Bounds on the spin states of two spin-1 ions joined by two ligands at 90°

The cluster has eight orbitals and 12 electrons, with model parameters in eV:
- ions A and B: orbitals d₁ and d₂ at ε = −6; U = 6, J = 1
- ligands L and M: orbitals x and y at ε = −8; U = 4, J = 0.8
Each atom has Σ εᵢnᵢ + U Σ nᵢ↑nᵢ↓, plus Kanamori's (U − 5J/2)nᵢnⱼ − 2J Sᵢ·Sⱼ + J(c†ᵢ↑c†ᵢ↓cⱼ↓cⱼ↑ + h.c.) for each pair of its orbitals. The hopping −t Σσ (c†ᵢσ cⱼσ + h.c.) has t = 1.06 for A(d₁)–L(x), A(d₁)–L(y), B(d₁)–L(y), A(d₁)–M(x), A(d₁)–M(y) and B(d₁)–M(y); t = −1.06 for B(d₁)–L(x) and B(d₁)–M(x); t = 0.1 for A(d₁)–B(d₁).

E(S) is this finite model's lowest energy with total spin S, measured from −50 eV, the rounded minimum without hopping. Which spin is lowest, and how much of the Hilbert space does a proof need?

Bounds are rounded outwards (lower ones down, upper ones up, after a tiny safety margin that can shift even round values). Differences and percentages come from the printed numbers.

Write n(s) for an atom with n electrons and spin s. The atomic multiplets used below are
- A and B: 1(1/2) at −6; 2(1) at −9; 2(0) at −7; 3(1/2) at −5
- L and M: 2(1) at −14.4; 2(0) at −12.8 and −11.2; 3(1/2) at −16; 4(0) at −16

Sort the states of spin S into classes by the multiplet on each atom, merging classes that differ by a symmetry of the bond pattern. If a state's parts have lengths xₖ, then ⟨H⟩ ≥ Σ fₖxₖ² − 2Σ τₖₗxₖxₗ, where fₖ is class k's atomic energy and τₖₗ, for l < k, is the norm of the hopping between two classes. So this comparison matrix's lowest eigenvalue bounds E(S) from below. H also conserves the parity of the electron count in each of {A(d₁), L(x), L(y), M(x), M(y), B(d₁)}, A(d₂) and B(d₂), so each parity sector can have its own matrix, and E(S) is at least the least of their bounds. Numerically a lowest state lies in (even, odd, odd) for S = 0, 1 and 2. There the matrix has nine classes for S = 0, nine classes for S = 1 and four classes for S = 2. Hopping within a class lowers f by the amount shown.

class | A L M B | f | τ to earlier rows, S = 0 | τ to earlier rows, S = 1 | τ to earlier rows, S = 2 | x² at the bound, S = 2 | true weight
1 | 2(1) 4(0) 4(0) 2(1) | 0 | – | – | – | 0.711 | 0.717
2 | 2(1) 4(0) 4(0) 2(0) | 2 | no such state | – | no such state | – | –
3 | 2(0) 4(0) 4(0) 2(0) | 4 | – | no such state | no such state | – | –
4 | 3(1/2) 4(0) 3(1/2) 2(1) | 4 | 3.00 to 1, 0.0500 within | 3.00 to 1, 2.12 to 2, 0.100 within | 3.00 to 1, 0.100 within | 0.267 | 0.262
5 | 3(1/2) 4(0) 3(1/2) 2(0) | 6 | 3.00 to 3, 0.0866 to 4, 0.0500 within | 2.12 to 2, 0.0866 to 4, 0.0500 within | no such state | – | –
6 | 3(1/2) 4(0) 4(0) 1(1/2) | 7 | 0.173 to 1, 0.100 to 3, 2.60 to 4, 1.50 to 5 | 0.141 to 1, 0.141 to 2, 2.60 to 4, 1.50 to 5 | no such state | – | –
7 | 3(1/2) 3(1/2) 3(1/2) 3(1/2) | 8 | 2.12 to 4, 2.12 to 5 | 2.12 to 4, 1.84 to 5 | 2.12 to 4 | 0.013 | 0.012
8 | 3(1/2) 4(0) 2(1) 3(1/2) | 9.6 | 1.06 to 4, 1.84 to 5 | 1.84 to 4, 1.50 to 5 | 2.12 to 4 | 0.009 | 0.009
9 | 3(1/2) 4(0) 2(0) 3(1/2) | 11.2 | 1.84 to 4, 1.06 to 5 | 1.84 to 4, 1.06 to 5 | no such state | – | –
10 | 3(1/2) 4(0) 2(0) 3(1/2) | 12.8 | 1.84 to 4, 1.06 to 5 | 1.84 to 4, 1.06 to 5 | no such state | – | –

With their entries unrounded, the matrices' lowest eigenvalues are at least −2.2613, −2.8606 and −1.8387. Next, keep all states below a cut in f. Alone they give an upper bound. Keeping their coupling to the rest, whose own block is replaced by floors from its comparison matrix, gives a lower bound. For S = 2 the cuts keep 1, 1, 17, 41 and 53 of 70 states. The last row is a verified diagonalization, and the others took 0.9 s in all.

method | E(0) | E(1) | E(2)
classes by charge alone | ≥ −3.9713 | ≥ −3.3165 | ≥ −2.0147
classes by multiplet | ≥ −2.9078 | ≥ −3.8209 | ≥ −2.0147
classes by multiplet and parity | ≥ −2.2613 | ≥ −2.8606 | ≥ −1.8387
cut at 1 eV | [−2.262, 0.001] | [−2.861, 0.001] | [−1.839, 0.001]
cut at 3 eV | [−2.262, 0.001] | [−2.861, 0.001] | [−1.839, 0.001]
cut at 6 eV | [−1.937, −1.604] | [−1.874, −1.604] | [−1.813, −1.604]
cut at 10 eV | [−1.8072, −1.7423] | [−1.8090, −1.7670] | [−1.8127, −1.8126]
cut at 16 eV | [−1.8072, −1.8071] | [−1.8090, −1.8089] | [−1.8127, −1.8126]
all states | [−1.80711, −1.80710] | [−1.80895, −1.80894] | [−1.81261, −1.81260]

For S = 2 the multiplet bound in the sector shown misses the last row's upper end by 0.0261 eV, or 1.4% of |E(2)|, which measures the gain from hopping. Making the true state's couplings between classes all negative changes nothing, so the slack comes from its parts not attaining the norms and floors. Finer classes needn't help: for S = 1, splitting the charge classes by multiplet lowers the bound. The ground state is a quintet, and the triplet is 3.65 to 3.67 meV higher. Given its upper bound, the rows down to the cut at 10 eV already exclude the other spins shown. Comparing the bounds by multiplet and parity with each other would wrongly favour S = 1. Successive intervals from S = 0 are in the ratio 1 : 1.99, where a Heisenberg coupling gives 1 : 2 and pure double exchange gives equal ones.

With every hopping scaled, the bound by multiplet and parity and a numerical eigenvector give these brackets.

factor | E(0) | E(1) | E(2) | width/|E(2)|
0.25 | [−0.1425, −0.1380] | [−0.149, −0.137] | [−0.13871, −0.13788] | 0.60%
0.5 | [−0.575, −0.524] | [−0.658, −0.524] | [−0.5303, −0.5248] | 1.0%
1.5 | [−4.871, −3.462] | [−6.300, −3.466] | [−3.529, −3.475] | 1.6%
2 | [−8.980, −7.033] | [−10.543, −6.229] | [−5.400, −5.318] | 1.5%